Which of P, Q, G, T1 and T2 are needed: one O–H σ bond and three lone pairs of hydroxylamine with its N–O–H5 angle at 180°

Hydroxylamine (H₃NO, SMILES NO), with its N–O–H5 angle set to 180°. Its heavy atoms lie in the xy plane. Bond lengths in Å: O–H5 0.97. We keep 8 electrons in 7 localized RHF/def2-SVP orbitals, and freeze the other 10. Filled in the mean field: 1 = σ(O–H5), 2 = sp(N), 3 = pz(O), 4 = p(O). Empty: 5 = σ*(O–H5), 6 = outer p(O), 7 = outer pz(O). Outer orbitals lie beyond the valence shells.

H = Σ h_pq E_pq + ½ Σ (pq|rs)(E_pq E_rs − δ_qr E_ps), where E_pq = a_p†a_q + b_p†b_q, and a and b annihilate up and down electrons. Our bounds are for this finite model, defined by these rounded integrals, with h_pq = h_qp, (pq|rs) = (qp|rs) = (rs|pq) and all others zero. Repulsion integrals under 4 were replaced by their mean field. All energies are in millihartree.
h11 = −5116, h22 = −3099, h33 = −4456, h44 = −4473, h55 = −3163, h66 = −2860, h77 = −2875, h12 = −25, h14 = 29, h15 = −633, h16 = 4, h24 = 68, h25 = 8, h26 = 71, h37 = 919, h46 = 912, h56 = −6
(11|11) = 766, (11|22) = 286, (11|33) = 701, (11|44) = 705, (11|55) = 640, (11|66) = 614, (11|77) = 615, (22|22) = 762, (22|33) = 309, (22|44) = 312, (22|55) = 229, (22|66) = 298, (22|77) = 293, (33|33) = 759, (33|44) = 687, (33|55) = 539, (33|66) = 602, (33|77) = 658, (44|44) = 767, (44|55) = 542, (44|66) = 660, (44|77) = 606, (55|55) = 684, (55|66) = 499, (55|77) = 499, (66|66) = 605, (66|77) = 552, (77|77) = 608
(13|13) = 124, (14|14) = 125, (15|15) = 113, (16|16) = 37, (17|17) = 38, (26|26) = 6, (34|34) = 38, (35|35) = 26, (36|36) = 17, (37|37) = 159, (45|45) = 27, (46|46) = 159, (47|47) = 17, (56|56) = 29, (57|57) = 29, (67|67) = 27
(11|15) = 131, (11|16) = −4, (11|24) = 6, (11|25) = −7, (11|26) = −17, (11|37) = −180, (11|46) = −180, (22|12) = −5, (22|14) = −11, (22|15) = 16, (22|25) = 22, (22|26) = 32, (22|37) = −16, (22|46) = −14, (22|56) = 6, (33|15) = 137, (33|25) = −4, (33|26) = −17, (33|37) = −204, (33|46) = −182, (44|14) = −4, (44|15) = 139, (44|25) = −4, (44|26) = −20, (44|37) = −184, (44|46) = −206, (55|12) = 6, (55|15) = 32, (55|24) = 7, (55|25) = −13, (55|26) = −11, (55|37) = −117, (55|46) = −116, (66|15) = 110, (66|26) = −17, (66|37) = −154, (66|46) = −167, (77|15) = 111, (77|26) = −15, (77|37) = −168, (77|46) = −155
(13|17) = −36, (13|35) = 41, (13|57) = −48, (14|16) = −35, (14|25) = 4, (14|45) = 42, (14|56) = −48, (15|24) = 4, (15|26) = −5, (15|37) = −85, (15|46) = −85, (16|45) = −25, (16|56) = 15, (17|35) = −25, (17|57) = 15, (24|37) = −4, (24|46) = −6, (26|37) = 6, (26|46) = 7, (34|36) = −11, (34|47) = −11, (34|67) = 27, (35|57) = −19, (36|47) = 17, (36|67) = −7, (37|46) = 124, (45|56) = −19, (47|67) = −7

We want the energy E of the lowest singlet to within 0.5. In which order should the standard conditions be added, and which make others redundant? The variational 2-RDM (two-electron reduced density matrix) lower bound, or bootstrap, is a semidefinite program. Its unknowns are the one- and two-body moments (expectation values), and it minimizes ⟨H⟩ under conditions that the true state meets. The moments that it finds, the minimizer, need not be those of any state. They can be taken real, and averaged over spin rotations and the changes of orbitals' signs that leave H unchanged. They obey the sum rules ⟨N⟩ = 8, ⟨E_pq N⟩ = 8⟨E_pq⟩ and ⟨S²⟩ = 0, with ⟨b_p†a_q S₊⟩ = 0 since S₊ = Σ a_p†b_p annihilates a singlet. The usual conditions are ⟨O†O⟩ ≥ 0 for every O that removes two electrons (the P condition), adds two (Q) or moves one (G), and each splits into a singlet and a triplet block by the spin of O. We start with Q alone. We leave aside doublet T2, which is by far the largest block. At each step we try several further conditions, and keep the cheapest that meets the target, or else the cheapest that gains at least three quarters as much as the best.

For orbital 1, say, α1 = a1†a1, β1 = b1†b1, α1′ = 1 − α1, n1 = E11, m1 = 2 − n1, S1 is its spin, and z1, s1 and d1 project on zero, single and double occupation. A configuration lists the number of electrons in each orbital. The upper bound comes from a truncated configuration-interaction (CI) trial state, here multireference CISD (up to two electrons moved from 2222000 or 2211011), at −19862.623. Its main configurations, with their weights rounded down, are 2222000 98.2%, 2211011 0.51%, 2202002 0.29%, 2220020 0.29%, 1212101 0.21%, 1221110 0.21%. We build several such states with the help of full CI, which is affordable here, and pick one with a small error. Full CI also guides the search, by showing how much is left to gain. Numbers are computed in floating point unless they are called proved. Proved bounds are rounded outwards. Unproved energies and gains can be off by 1 in their last digit, as we round them so that they add up. Working uses the printed numbers, an expectation value given without working uses the unrounded moments, and a 0 may be a small number rounded.

Step 1. Q alone gives −21383.235, which leaves a gap of 1520.612. We show a few of the moments, rounded, in units of 10⁻³. We mostly pick ones that differ a lot from the trial state's, or that a test below depends on.
moment | meaning | trial state | minimizer
n5 | electrons in σ*(O–H5) | 8 | 2000
n6 | electrons in outer p(O) | 14 | −862
m4n6 | holes in p(O) times electrons in outer p(O) | 20 | 273
n6n7 | electrons in outer p(O) times electrons in outer pz(O) | 6 | 6856
S6·S7 | spin correlation of outer p(O) and outer pz(O) | −1 | −2146
E64 | an electron from p(O) to outer p(O) | 4 | −45
E73E64 | electrons from pz(O) to outer pz(O) and from p(O) to outer p(O) | −141 | −3110
Against the trial state, the minimizer changes the terms of H that move no electrons by −860.10. Among the others, it saves most on moving two electrons from pz(O) and p(O) to outer p(O) and outer pz(O) (−716.62).
With K = n5 + n6 + n7 electrons excited, ⟨K(K − 1)⟩/⟨K⟩ would be 1 for double excitations alone. It is 1.03 in the trial state and 4.96 in the minimizer, whose excitations come in larger bunches.

To find the numbered tests, we scan thousands of simple inequalities at the minimizer, and pick a few that it breaks, favouring short ones with a large estimated gain.

(1) This tests a diagonal element of G on outer p(O) and outer pz(O), with u = a7†a6.
⟨u†u⟩ = ⟨α6α7′⟩ = ⟨α6 − α6α7⟩ = −431 − 999 = −1430, which is impossible. The trial state gives 5.9.

(2) This tests a diagonal element of P on p(O) and outer p(O), with u = a4a6.
⟨u†u⟩ = ⟨α4α6⟩ = ⟨α6 − α4′α6⟩ = −431 − 68 = −499, which is impossible. The trial state gives 0.4.

Erdahl's T1 condition is ⟨O†O + OO†⟩ ≥ 0 for any sum O of products of three annihilators. The three-body terms cancel. T2 is like T1, but for products of a creator followed by two annihilators. Doublet or quartet limits O to that spin.
A condition's cost is its number of Lagrange multipliers: one for an equation or inequality, and r(r + 1)/2 for each spin block with r rows, which makes 3724 for P, Q and G. Its least eigenvalue is that of its matrix at the current minimizer, in the moments' units, with a row for each distinct product of operators. Its gain is the rise in the bound when we add it and solve again.
condition | cost | least eigenvalue | gain
singlet P | 406 | −1863 | 1275.787
triplet P | 231 | −500 | 1058.759
singlet G | 1225 | −5727 | 1510.371
triplet G | 1225 | −2863 | 1298.834
doublet T1 | 6328 | −1932 | 1454.190
quartet T1 | 630 | −500 | 1118.115
quartet T2 | 10878 | −2863 | 1454.188
We keep singlet P, and the gap falls to 244.825.

Step 2.
moment | meaning | trial state | minimizer
d6 | outer p(O) doubly occupied | 3 | 30
n5 | electrons in σ*(O–H5) | 8 | 138
m4n7 | holes in p(O) times electrons in outer pz(O) | 6 | 165
n6n7 | electrons in outer p(O) times electrons in outer pz(O) | 6 | 246
E73E64 | electrons from pz(O) to outer pz(O) and from p(O) to outer p(O) | −141 | −878
⟨K(K − 1)⟩/⟨K⟩ is 4.06, against 1.03 in the trial state.

(3) This tests the amplitude for moving two electrons from pz(O) and p(O) to outer p(O) and outer pz(O) with the T1 operators u = a3a4b7 and v = a6a7b7, writing (u,v) for ⟨u†v + vu†⟩.
(u,u) = ⟨α3α4β7 + α3′α4′β7′⟩ = ⟨β7 + α3′α4′ − α3′β7 − α4′β7⟩ = 29 + 56 − 37 − 37 = 11
(v,v) = ⟨α6α7β7 + α6′α7′β7′⟩ = ⟨1 − α6 − α7 − β7 + α6α7 + α6β7 + α7β7⟩ = 1000 − 29 − 29 − 29 + 73 + 50 + 30 = 1066
(u,v) = ⟨a6†a7†a4a3⟩ = 239
For O = 6u − v, (O,O) = 36(11) + 1066 − 12(239) = −1406, which is impossible. The trial state gives 720.

(4) This tests the amplitude for moving two electrons from pz(O) and p(O) to outer p(O) and outer pz(O) with the T2 operators u = b6†a3a6, v = b4†a3a4 and w = b4†a6a7.
(u,u) = ⟨α3α6β6′ + α3′α6′β6⟩ = ⟨α6 − α3′α6 + α3′β6 − α6β6⟩ = 29 − 45 + 36 − 30 = −10, which is already impossible
(v,v) = ⟨α3α4β4′ + α3′α4′β4⟩ = ⟨β4′ + α3′α4′ − α3′β4′ − α4′β4′⟩ = 49 + 56 − 42 − 30 = 33
(w,w) = ⟨β4′α6α7 + β4α6′α7′⟩ = ⟨1 − β4′ − α6 − α7 + β4′α6 + β4′α7 + α6α7⟩ = 1000 − 49 − 29 − 29 + 38 + 37 + 73 = 1041
(u,v) = ⟨−a4†b6†b4a6⟩ = −11
(u,w) = ⟨a7†b6†b4a3⟩ = −200
(v,w) = ⟨a6†a7†a4a3⟩ = 239
For O = 4u − 2v + w, (O,O) = 16(−10) + 4(33) + 1041 − 16(−11) + 8(−200) − 4(239) = −1367, which is impossible. The trial state gives 677.

condition | cost | least eigenvalue | gain
triplet P | 231 | −107 | 22.312
singlet G | 1225 | −563 | 238.009
triplet G | 1225 | −49 | 23.067
doublet T1 | 6328 | −203 | 178.403
quartet T1 | 630 | −154 | 104.411
quartet T2 | 10878 | −204 | 178.403
The last addition has cut the gain of triplet P from 1058.759 to 22.312. We keep singlet G, and the gap falls to 6.816.

Step 3. The unit is now 10⁻⁴.
moment | meaning | trial state | minimizer
d7 | outer pz(O) doubly occupied | 32 | 50
m1m3 | holes in σ(O–H5) times holes in pz(O) | 24 | 123
m1m4 | holes in σ(O–H5) times holes in p(O) | 24 | 123
m1n5 | holes in σ(O–H5) times electrons in σ*(O–H5) | 103 | 201
E51² | a pair from σ(O–H5) to σ*(O–H5) | −750 | −1308
⟨K(K − 1)⟩/⟨K⟩ is 2.17, against 1.03 in the trial state.

(5) This tests the amplitude for moving a pair from σ(O–H5) to σ*(O–H5) with the T1 operators u = b1a5a6, v = a4a5b5 and w = a1b1a4.
(u,u) = ⟨β1α5α6 + β1′α5′α6′⟩ = ⟨β1′ − β1′α5 − β1′α6 + α5α6⟩ = 56 − 44 − 35 + 24 = 1
(v,v) = ⟨α4α5β5 + α4′α5′β5′⟩ = ⟨α4′ − α4′α5 − α4′β5 + α5β5⟩ = 80 − 29 − 33 + 45 = 63
(w,w) = ⟨α1β1α4 + α1′β1′α4′⟩ = ⟨1 − α1′ − β1′ − α4′ + α1′β1′ + α1′α4′ + β1′α4′⟩ = 10000 − 56 − 56 − 80 + 46 + 27 + 34 = 9915
(u,v) = ⟨−a6†b1†b5a4⟩ = 31
(u,w) = ⟨−a5†a6†a4a1⟩ = −20
(v,w) = ⟨a5†b5†b1a1⟩ = −654
For O = 20u − 14v − w, (O,O) = 400(1) + 196(63) + 9915 − 560(31) − 40(−20) + 28(−654) = −12209, which is impossible. The trial state gives 10085.

(6) W = S3·S7 − S4·S7 vanishes unless outer pz(O) has an unpaired electron. If only orbital 3 has one too, W ≥ −¾, and if only 4 has, W ≥ −¼. If both have, W is 0 in the quartet and ±½√3 in the doublets. So, rounding down, W ≥ −⅞ s7.
⟨⅞ s7 + S3·S7 − S4·S7⟩ = ⅞(47) + (−41) − 20 ≈ −19.9, which is impossible. The trial state gives 7.7.

condition | cost | least eigenvalue | gain
triplet P | 231 | −5.5 | 0.257
triplet G | 1225 | −83 | 4.791
doublet T1 | 6328 | −38 | 5.425
quartet T1 | 630 | −6.9 | 0.687
quartet T2 | 10878 | −83 | 5.845
We keep triplet G, and the gap falls to 2.025.

Step 4.
moment | meaning | trial state | minimizer
n5 | electrons in σ*(O–H5) | 85 | 119
z1 | σ(O–H5) empty | 16 | 34
m3n7 | holes in pz(O) times electrons in outer pz(O) | 198 | 222
m4n6 | holes in p(O) times electrons in outer p(O) | 198 | 223
E71² | a pair from σ(O–H5) to outer pz(O) | −162 | −427
Against the trial state, the minimizer changes the terms of H that move no electrons by +2.97. Among the others, it saves most on moving a pair from σ(O–H5) to outer pz(O) (−1.01), then a pair from σ(O–H5) to outer p(O) (−0.90), then two electrons from σ(O–H5) and p(O) to σ*(O–H5) and outer p(O) (−0.66).
⟨K(K − 1)⟩/⟨K⟩ is 1.43, against 1.03 in the trial state.

(7) This tests the amplitude for moving two electrons from p(O) and outer p(O) to pz(O) and outer pz(O) with the P operators u = a3a7 and v = a4a6.
⟨u†u⟩ = ⟨α3α7⟩ = ⟨α7 − α3′α7⟩ = 70 − 71 = −1, which is already impossible
⟨v†v⟩ = ⟨α4α6⟩ = ⟨α6 − α4′α6⟩ = 70 − 71 = −1, which is already impossible
⟨u†v⟩ = ⟨a3†a7†a6a4⟩ = −3
For O = u + v, ⟨O†O⟩ = −1 + (−1) + 2(−3) = −8, which is impossible. The trial state gives 4.6.

T2′ extends T2 by letting each of its two squares add its own single annihilators, on any of the same orbitals, to O.
(8) This tests the amplitude for moving two electrons from p(O) and outer p(O) to pz(O) and outer pz(O) with the T2′ operators u = a6†a3a7, v = α3′a4 and w = α7a4.
(u,u) = ⟨α3α6′α7 + α3′α6α7′⟩ = ⟨α7 + α3′α6 − α3′α7 − α6α7⟩ = 70 + 14 − 71 − 20 = −7, which is already impossible
(v,v) = ⟨α3′α4 + α3′α4′⟩ = ⟨α3′⟩ = 77
(w,w) = ⟨α4α7 + α4′α7⟩ = ⟨α7⟩ = 70
(u,v) = ⟨−a3†a7†a6a4⟩ = 3
(u,w) = ⟨a3†a7†a6a4⟩ = −3
(v,w) = ⟨α3′α7⟩ = 71
For O = 2u − v + w, (O,O) = 4(−7) + 77 + 70 − 4(3) + 4(−3) − 2(71) = −47, which is impossible. The trial state gives 17.

condition | cost | least eigenvalue | gain
triplet P | 231 | −4.8 | 0.473
doublet T1 | 6328 | −20 | 1.119
quartet T1 | 630 | −5.3 | 0.520
quartet T2 | 10878 | −15 | 1.055
The last addition has raised the gain of triplet P from 0.257 to 0.473. We keep doublet T1, and the gap falls to 0.906.

Step 5. The unit is now 10⁻⁵.
moment | meaning | trial state | minimizer
m4 | holes in p(O) | 1425 | 1481
n5 | electrons in σ*(O–H5) | 850 | 913
m1n5 | holes in σ(O–H5) times electrons in σ*(O–H5) | 1028 | 1126
m1n7 | holes in σ(O–H5) times electrons in outer pz(O) | 263 | 294
E73² | a pair from pz(O) to outer pz(O) | −10973 | −11317

(9) This tests the amplitude for moving two electrons from σ(O–H5) and σ*(O–H5) to p(O) and outer p(O) with the T1 operators u = a1a5a7 and v = a4a6a7.
(u,u) = ⟨α1α5α7 + α1′α5′α7′⟩ = ⟨α1′ − α1′α5 − α1′α7 + α5α7⟩ = 11.6
(v,v) = ⟨α4α6α7 + α4′α6′α7′⟩ = ⟨α4′ − α4′α6 − α4′α7 + α6α7⟩ = 50.5
(u,v) = ⟨a4†a6†a5a1⟩ = 27.4
For O = 2u − v, (O,O) = 4(11.6) + 50.5 − 4(27.4) = −12.7, which is impossible. The trial state gives 7.1.

condition | cost | least eigenvalue | gain
triplet P | 231 | 0.09 | 0.000
quartet T1 | 630 | −2.8 | 0.029
quartet T2 | 10878 | −3.8 | 0.028
We keep quartet T1, and the gap falls to 0.877.

We stop here, at our limit of five steps.

The bound falls short of the target.

We are left with singlet Q, triplet Q, singlet P, singlet G, triplet G, doublet T1 and quartet T1, which cost 10451 and leave 0.877. For comparison, P, Q and G leave 1.552, and all nine blocks leave 0.866. Adding all of T2′ to those, at a cost of 74781, would leave 0.272.

For the conditions that we kept, the Lagrange multipliers write H as a constant plus terms with nonnegative expectation values (a sum-of-squares certificate, too long to print). Rounding them and the trial state, checking in exact arithmetic and rounding the result outwards proves −19863.501 ≤ E ≤ −19862.623.
Evaluating the certificate in the trial state shows where the remaining gap is, rounded so as to add up: 0.060 in singlet Q, 0.002 in triplet Q, 0.009 in singlet P, 0.528 in singlet G, 0.046 in triplet G, 0.219 in doublet T1 and 0.013 in quartet T1. Full CI gives −19862.816, so 0.193 of the gap is the trial state's own error.